Frustrating spins 1/2 and 5/2 on a polyhedron of 6 triangles and 3 quadrilaterals

Sites 1, 2, 4, 5, 6, 7 have spin s = 1/2; sites 3, 8 have spin s = 5/2. H = Σ J Sᵢ·Sⱼ over 15 bonds:
J = 1 on 1–8, 2–3, 2–8, 3–4, 3–5, 3–7, 4–8, 5–8, 6–8, 7–8
J = x on 1–2, 1–4, 4–5, 5–6, 6–7
As x rises from 0, bound the first point x* at which the ground state's total spin changes.

Bounds are rounded outwards (lower ones down, upper ones up), and the intercepts and slopes of the states' lines are rounded up. Percentages come from the printed bounds.

Write H = A + xB. For x ≤ 0, Lieb–Mattis applies to the sublattices {1,2,4,5,6,7} and {3,8}, of spins 6×1/2 = 3 and 2×5/2 = 5, so S = 2. Let E be the lowest energy with S = 2, and F that of the other 8 sectors. Certified diagonalization (<0.1 s) gives, at x = 0:
S | multiplets | energy ≥ | slope ⟨B⟩ ≤
0 | 20 | −10.600 | 1.055
1 | 50 | −12.982 | 1.132
2 | 62 | −15.261 | 1.194
3 | 63 | −13.306 | 0.895
4 | 57 | −10.392 | 0.612
5 | 42 | −6.249 | 0.751
The 3 sectors left out have energy ≥ −1.033.

Split B into solvable pieces, with S(…) summing spins:
  S₁·S(2,4) ≥ −(1/2)×(1 + 1) = −1; likewise S₆·S(5,7)
  S₄·S₅ ≥ −(1/2)×(1/2 + 1) = −0.75
So B ≥ −2×1 − 0.75 = −2.75. By Weyl, F ≥ −13.306 − 2.75x while E's state at x = 0 gives E ≤ −15.26 + 1.194x, so x* ≥ 1.954/3.944 ≥ 0.495.

E and F are concave, so they lie above their chords and below their states' lines ⟨A⟩ + x⟨B⟩. The spin holds while one of E's lines is under F's chords, and has changed once one of F's lines is under E's chords. A coarse scan first finds the spin changed at x = 3, so start there.
x = 3: E ≥ −12.381 with line −12.269 − 0.037x, and F ≥ −13.216 (S = 4) with line −7.94 − 1.758x.
  −15.26 + 1.194x minus F's chord is −1.954 at 0 and 1.538 at 3, so x* ≥ 3×1.954/3.492 ≥ 1.67.
  −7.94 − 1.758x minus E's chord is 7.321 at 0 and −0.833 at 3, so x* ≤ 3×7.321/8.154 ≤ 2.70.
x = 2: E ≥ −13.007 with line −14.966 + 0.98x, and F ≥ −12.56 (S = 3) with line −12.138 − 0.21x.
  [0, 2] is safe: at worst, at 2, −13.006 < −12.560.
  −14.966 + 0.98x minus F's chord is −0.446 at 2 and 1.19 at 3, so x* ≥ 2 + 1×0.446/1.636 ≥ 2.27.
  −12.138 − 0.21x minus E's chord is 0.449 at 2 and −0.387 at 3, so x* ≤ 2 + 1×0.449/0.836 ≤ 2.54.
x = 2.4: E ≥ −12.649 with line −14.53 + 0.785x, and F ≥ −12.688 (S = 3) with line −11.645 − 0.434x.
  −14.53 + 0.785x minus F's chord is −0.4 at 2 and 0.042 at 2.4, so x* ≥ 2 + 0.4×0.4/0.442 ≥ 2.3619.
  −11.645 − 0.434x minus E's chord is 0.494 at 2 and −0.0376 at 2.4, so x* ≤ 2 + 0.4×0.494/0.5316 ≤ 2.3718.
x = 2.365: E ≥ −12.6764 with line −14.5882 + 0.8085x, and F ≥ −12.6732 (S = 3) with line −11.6951 − 0.4135x.
  [2, 2.365] is safe: at worst, at 2.365, −12.676 < −12.674.
  −14.5882 + 0.8085x minus F's chord is −0.0028975 at 2.365 and 0.0402 at 2.4, so x* ≥ 2.365 + 0.035×0.0028975/0.0430975 ≥ 2.3673.
  −11.6951 − 0.4135x minus E's chord is 0.0033725 at 2.365 and −0.0385 at 2.4, so x* ≤ 2.365 + 0.035×0.0033725/0.0418725 ≤ 2.3679.

So 2.3673 ≤ x* ≤ 2.3679. The width is 0.025% of the lower end, and Weyl's bound reached 21% of that end. To first order in x, S = 3 would cross at (−13.306 + 15.261)/(1.194 − 0.895) ≈ 6.54. Classical spins start to cant near 1.67. Further diagonalization finds a ground state with S = 3 at x = 2.38; S = 4 at x = 3, 5 and 10.